Exactly solvable pieces for the SU(3) Heisenberg model on the square-octagon lattice, J = (1, 1)

SU(3) spins, each with three colours, sit on the infinite square-octagon lattice (4.8²). Its 2D cell has four sites (A1 to A4), and A4(0,−1) is A4 shifted by (0,−1) cells. Each cell's six bonds form two symmetry classes:
class 1, J₁ = 1: A1–A2, A1–A3, A2–A4, A3–A4 (making squares)
class 2, J₂ = 1: A1–A4(0,−1), A2–A3(1,0) (making dimers)
H = Σ J Pᵢⱼ counts each bond once, and Pᵢⱼ swaps two sites' colours. Bound the ground-state energy per site, e.

Decimal bounds are rounded outwards (lower ones down, upper ones up). Gaps and percentages come from the printed numbers.

Let pₖ be the mean of ⟨P⟩ over class k. The classes have 1 and 1/2 bonds per site, so e = p₁ + (1/2)p₂. An operator inequality on a small piece, averaged over its symmetry copies, constrains p₁ and p₂ in any state. Minimizing e under such constraints gives a lower bound. A piece's sites are numbered as listed. The sum C of all swaps within a set equals Σ (column − row) over the boxes of its Young diagram, which has at most three rows, and subsets' diagrams combine by the Littlewood–Richardson rule. Diagrams are given by row lengths, in the order of the C terms.

Single bonds allow −1 ≤ p₁, p₂ ≤ 1, so e ≥ −3/2, with the optimum p = (−1, −1).

Stars.
(a) On the three-arm star {A1, A2, A3, A4(0,−1)}, P₁₂+P₁₃+P₁₄ = C(1…4) − C(2…4) has minimum −2, at [2,1,1] [2,1] (C = −2, 0), and next −1, at [3,1] [3] (C = 2, 3). Its bonds 1–2, 1–3 (class 1) and 1–4 (class 2) give 2p₁ + p₂ ≥ −2, which the last optimum's −3 violates.
By (a), e = (1/2)(2p₁ + p₂) ≥ −1, now at p = (−1/2, −1).

Complete multipartite pieces.
(b) On the square {A1, A4, A2, A3} (opposite corners first), P₁₃+P₁₄+P₂₃+P₂₄ = C(1…4) − C(3,4) − C(1,2) has minimum −2, at [2,1,1] [2] [1,1] (C = −2, 1, −1) and [2,2] [2] [2] (C = 0, 1, 1), up to swapping like groups of sites, and next 0, for example at [2,1,1] [1,1] [1,1] (C = −2, −1, −1). Its four bonds of class 1 give 4p₁ ≥ −2, which the last optimum's −2 just meets.
They gain nothing, as p = (−1/2, −1) still satisfies the one inequality kept for these pieces.

Trial states give upper bounds.
A group of n sites, antisymmetrized in n colours, has P = −1 inside. Between groups of n and m sites with s colours in common, ⟨P⟩ = s/(nm).
Colour {A1, A2} with 1,2 and {A3, A4} with 1,3, and repeat in every cell. Then p₁ = (2 × (−1) + 2 × 1/4)/4 = −3/8 and p₂ = 1/4, so e ≤ −1/4 = −0.25.
Colour {A1, A2, A4(0,−1)} with 1,2,3, {A3, A4, A1(0,1)} with 1,2,3, {A2(0,1), A3(0,1), A4(0,1)} with 1,2,3 and {A1(0,2), A2(0,2), A3(0,2)} with 1,2,3, and repeat by (1,1) and (1,−2). Then p₁ = (6 × (−1) + 6 × 1/3)/12 = −1/3 and p₂ = (2 × (−1) + 4 × 1/3)/6 = −1/9, so e ≤ −7/18 < −0.3888.
Random colours have e = 1/2, and the second state gains 8/9 on that.

Each row keeps the pieces above it, except in the last column. Gaps run from the exact fractions above to the −7/18 of the second state, relative to that gain.
pieces added | inequalities kept for these pieces (the strongest for each left side) | e ≥ | gap | e ≥ from these and single bonds
single bonds | 4 | −1.5000 | 125% | −1.5000
stars | 3 | −1.0000 | 69% | −1.0000
complete multipartite pieces | 1 | −1.0000 | 69% | −1.0000
The last column also rests on:
  for complete multipartite pieces, e = (1/2)p₂ + (1/4)(4p₁) ≥ −1/2 − 1/2 = −1
Of the inequalities kept in all rows together, two aren't printed above, as no bound in the table needs them.

So −1.0000 ≤ e ≤ −0.3888. With e ≤ −7/18, the inequalities above force −0.500 ≤ p₁ ≤ 0.112; p₂ ≤ 0.223.

With unweighted pieces alone, the bound depends on the number of colours as follows:
colours | inequalities that decide | e ≥
2 | 2p₁ + p₂ ≥ −1 (three-arm star) | −1/2
3 | 2p₁ + p₂ ≥ −2 (three-arm star) | −1
4, 5, 6 or 8 | p₁ ≥ −1 (bond); p₂ ≥ −1 (bond) | −3/2